Pairing of 10 active spin-½ fermions in an evenly spaced ladder of 6-fold levels: quasi-spin bounds

The model keeps three levels at ε = 0, 1, 2 (in model units), with room for Ω = 3, 3, 3 time-reversed pairs. All 10 spin-½ fermions are paired (seniority 0). With p_j pairs in level j, and S₊ = Σ S_j₊ creating a pair in any state,
H = 2 p₂ + 4 p₃ − G S₊S₋, G = 0.2.
Bound the lowest energy E in this sector.

Bounds are rounded outwards (lower ones down, upper ones up), and the terms that go into them to the safe side. Gaps come from the printed numbers, unless stated otherwise.

The levels are quasi-spins 3/2, 3/2, 3/2, with S_j₊S_j₋ = p_j(Ω_j − p_j + 1). The Fermi sea p = (3, 2, 0) gives E ≤ 4 − 0.2·(3·1 + 2·2) = 2.6. The total quasi-spin is ≤ 9/2, so its Casimir gives S₊S₋ ≤ 5·5 = 25 and E ≥ 4 − 0.2·25 = −1. The state φ that attains 25 fills each level to 5/9, and has energy (5/9)·18 − 5 ≤ 5.000.

Schur complement. The state φ draws 5 of 9 places without replacement, so its energy variance is (5·4/8)·[60/9 − (18/9)²] ≤ 6.6667. Orthogonal to φ the quasi-spin is ≤ 7/2, so S₊S₋ ≤ 4·4 and H ≥ 4 − 0.2·16 = 0.8. The lower root of (5 − E)(0.8 − E) = 6.6667 gives E ≥ −0.429.

Pair vibrations (RPA). Close the lowest two levels, with six pairs and energy 6. Let b = S_j₋/√Ω_j above and S_j₊/√Ω_j below. Then b†b is at most the number of excitations and [b, b†] ≤ 1, so Bogoliubov's sum of squares for true bosons, if stable, still bounds H from below. Give the bosons the coupling 0.13, and bound the other 0.07 of G by the Casimir. The modes solve
3/z + 3/(z − 2) + 3/(4 − z) = 1/0.13.
At z = 2.7026 the left side is at most 1.11005 + 4.26986 + 2.31232 < 1/0.13, so this chemical potential is stable, and the roots below that are ≤ 0.3455 and 2.7026. Their shifts from the closed levels give the zero-point energy, and the missing pair counts at the chemical potential, so E ≥ 6 − 2.7026 − (0.3455 − 0) − (2.7026 − 2) − 0.07·25 ≥ 0.499.

Two-level pieces. Write H as a sum of two pieces, each with one step of the spectrum and a share of G, so that E is at least the sum of their minima. With q pairs above level k, a piece is tridiagonal in q, for two quasi-spins that Perron–Frobenius makes maximal.
k | piece | quasi-spins | q | lowest ≥
1 | 2 q − 0.072 S₊S₋ | 3/2, 3 | 2 to 5 | 2.9616
2 | 2 q − 0.128 S₊S₋ | 3, 3/2 | 0 to 3 | −1.6149
Piece 1 has diagonal (3.064, 4.848, 6.92, 9.28) and off-diagonal −0.072·(6, √48, √30). Shifted by −2.9616, its pivots are 0.102, 0.0639, 0.0643, 3.9 > 0.
Piece 2 has diagonal (−1.28, 0.08, 1.952, 4.336) and off-diagonal −0.128·(√30, √48, 6). Shifted by 1.6149, its pivots are 0.335, 0.227, 0.106, 0.39 > 0.
Summing both, E ≥ 1.346.

Barta. No off-diagonal element of H is positive, so E is at least the least local energy Hψ/ψ of any ψ > 0. With the amplitude Π x_j^p_j on each placement of the 5 pairs, Hψ/ψ = Σ 2ε_j p_j − G[5 + (Σ p_j/x_j)(Σ (Ω_j − p_j) x_j)]. For x = 1, 0.576, 0.195, the five lowest of the 12 fillings p and the highest are
(3, 2, 0): 4 − 0.2·(5 + 6.4723·1.161) ≥ 1.497
(0, 2, 3): 16 − 0.2·(5 + 18.8569·3.576) ≥ 1.513
(2, 0, 3): 12 − 0.2·(5 + 17.3847·2.728) ≥ 1.514
(1, 1, 3): 14 − 0.2·(5 + 18.1208·3.152) ≥ 1.576
(3, 0, 2): 8 − 0.2·(5 + 13.2565·1.923) ≥ 1.901
(1, 3, 1): 10 − 0.2·(5 + 11.3366·2.39) ≥ 3.581
So E ≥ 1.497.

The projected BCS state (S₁₊ + 0.37 S₂₊ + 0.11 S₃₊)⁵|0⟩/5! has a squared norm of about 0.0863, the t⁵ coefficient of (1 + t)³ (1 + 0.1369 t)³ (1 + 0.0121 t)³. It has ⟨p⟩ ≈ 2.83, 1.90, 0.272 and, from unrounded values, Σ 2ε_j⟨p_j⟩ ≤ 4.89289 and ⟨S₊S₋⟩ ≥ 14.93446, so E ≤ 4.89289 − 0.2·14.93446 ≤ 1.9060. Barta's least and greatest local energies Hψ/ψ for a converged ψ > 0 (12 components, 10 ms) give 1.8917 ≤ E ≤ 1.8918, with ⟨p⟩ ≈ 2.83, 1.91, 0.261. That upper bound is a gain of 0.7082 on the sea, of which this projected state misses 2.0%.

The column G = 0.2 gives the gap from each lower bound above to 1.8918, as a share of that gain. The other two use their own gains, and retuned, unrounded bounds.
method | G = 0.05 | G = 0.2 | G = 0.8 | time
Casimir | 2470% | 408% | 55% | <1 ms
Schur | 4084% | 328% | 12% | <1 ms
bosons | 321% | 197% | 38% | 40 ms
two-level pieces | 450% | 77% | 3.2% | 9 ms
Barta | 213% | 56% | 3.6% | 20 ms